A moment hierarchy for spins 5/2 on a polyhedron of 4 triangles, 6 quadrilaterals and 4 pentagons

All 16 sites have spin s = 5/2. H = Σ J Sᵢ·Sⱼ over 28 bonds:
J = 1 on the path 1–2–…–16, 1–4, 1–16, 2–12, 3–9, 3–10, 4–6, 5–15, 6–9, 7–14, 8–13, 11–13, 12–16, 14–16
It has 2.8×10¹² states and 8 site symmetries. Enclose its ground-state energy E₀.

Bounds are rounded outwards (lower ones down, upper ones up). Gaps and percentages come from the printed bounds.

Luttinger–Tisza. As a matrix, J + diag(μ) ⪰ 0 for μ = 2.9 on {1,2,7,8}, 3.06 on {3,4,6,9,12,13,14,16} and 1.66 on {5,10,11,15}. Then H + ½Σ μSᵢ² is a sum of squares, and E₀ ≥ −½Σ μ s(s+1) = −½(4×2.9×8.75 + 8×3.06×8.75 + 4×1.66×8.75) ≥ −186.90. With s² instead, unentangled states have ⟨H⟩ ≥ −133.50.

Or split H into solvable pieces and their symmetry images, and add up the minima. S(A) sums the spins on the sites A:
  0.5 S₁·S(2,4,16) ≥ −0.5×(5/2)×(15/2 + 1) = −10.625; likewise S₂·S(1,3,12), S₇·S(6,8,14) and S₈·S(7,9,13)
  0.5 S₃·S(2,4) ≥ −0.5×(5/2)×(5 + 1) = −7.5 [8 images]
  0.5 S(3,9,10)² ≥ 0.5×(1/2)×(3/2) = 0.375; likewise S(4,5,6)², S(11,12,13)² and S(14,15,16)²
  S₅·S₁₅ ≥ −(5/2)×(5/2 + 1) = −8.75; likewise S₁₀·S₁₁
Pairs in several pieces get their full J: 2×0.5 = 1 on 1–2, 1–4, 3–4 (and pairs equivalent by symmetry). Subtract the squares' s(s+1) terms, 6×8.75 = 52.5. So E₀ ≥ −4×10.625 − 8×7.5 + 4×0.375 − 2×8.75 − 52.5 = −171. Luttinger–Tisza's optimum would make 0.5 S₁·S(2,4,16) ≈ −12.6, below its minimum.

Matrix-product states of spin 0 keeping 10, 30, 100 and 300 multiplets (79 s) certify E₀ ≤ −143.60, −147.78, −149.04 and −149.29. From below, minimize ⟨H⟩ over moments that obey ⟨O†O⟩ ≥ 0 for O in a growing span of operators, and two commutator conditions that any ground state meets. Quadratics are Sᵢ·Sⱼ, Sᵢ×Sⱼ and the symmetric traceless tensors SᵢᵃSⱼᵇ (also with i = j). Gaps are relative to the best trial energy, −149.29:
  the identity and the 16 spins, which is Luttinger–Tisza with the best μ (23 moments, <0.1 s): E₀ ≥ −186.56, gap 25%
  + quadratics on the 28 bonds (257 moments, 0.1 s): E₀ ≥ −152.29, gap 2.0%
  + quadratics on 76 pairs within distance 2 (873 moments, 0.8 s): E₀ ≥ −151.86, gap 1.7%
  + quadratics on all 120 pairs (1021 moments, 2 s): E₀ ≥ −151.45, gap 1.4%
  + ⟨[H, Sᵢ·Sⱼ×Sₖ]⟩ = 0 (1021 moments, 2 s): E₀ ≥ −151.38, gap 1.4%
  + ⟨[O†, [H, O]]⟩ ≥ 0 (1021 moments, 9 s): E₀ ≥ −150.98, gap 1.1%
  + Sᵢ(Sⱼ·Sₖ) and Sᵢ·Sⱼ×Sₖ on connected sites (4869 moments, 51 s): E₀ ≥ −149.76, gap 0.31%
So −9.360 ≤ E₀/16 ≤ −9.330. Entanglement gains at least −133.5 + 149.29 = 15.79, and the enclosure's width, 0.47, is 3.0% of that.

The quadratics gain 35.11 in reaching −151.45. That bound falls to −154.40 (8% of the gain lost) without Sᵢ·Sⱼ, falls to −176.83 (72% of the gain lost) without Sᵢ×Sⱼ and falls to −151.48 (under 1% of the gain lost) without the tensors.

Uncertified mean ⟨Sᵢ·Sⱼ⟩ in the last relaxation (trial state in brackets), for 40 of the 120 pairs:
  distance 1: −7.02 (−7.00) on 2 pairs like 1–2, −6.54 (−6.54) on 8 pairs like 1–4, −6.89 (−6.86) on 4 pairs like 3–4, −5.32 (−5.37) on 4 pairs like 3–9, −2.36 (−2.30) on 8 pairs like 3–10, −7.85 (−7.84) on 2 pairs like 5–15
  distance 2: 5.75 (5.75) on 8 pairs like 1–3
  distance 3: −5.67 (−5.71) on 2 pairs like 1–7
  distance 4: 5.56 (5.60) on 2 pairs like 1–8
The pieces' gap of 15% arises as the trial state's unrounded correlations give 0.5 S₁·S(2,4,16) ≈ −10.04 against −10.625, 0.5 S₃·S(2,4) ≈ −6.70 against −7.5, 0.5 S(3,9,10)² ≈ 3.2 against 0.375 and S₅·S₁₅ ≈ −7.84 against −8.75.

With ⟨H⟩ at most the trial energy, quadratics and commutators certify that in any ground state ⟨Sᵢ·Sⱼ⟩, averaged over the 8 pairs like 3–10, is in [−3.16, −1.6], out of [−8.75, 6.25]. Likewise S(S+1) ≤ 9.6, so the total spin is at most 2.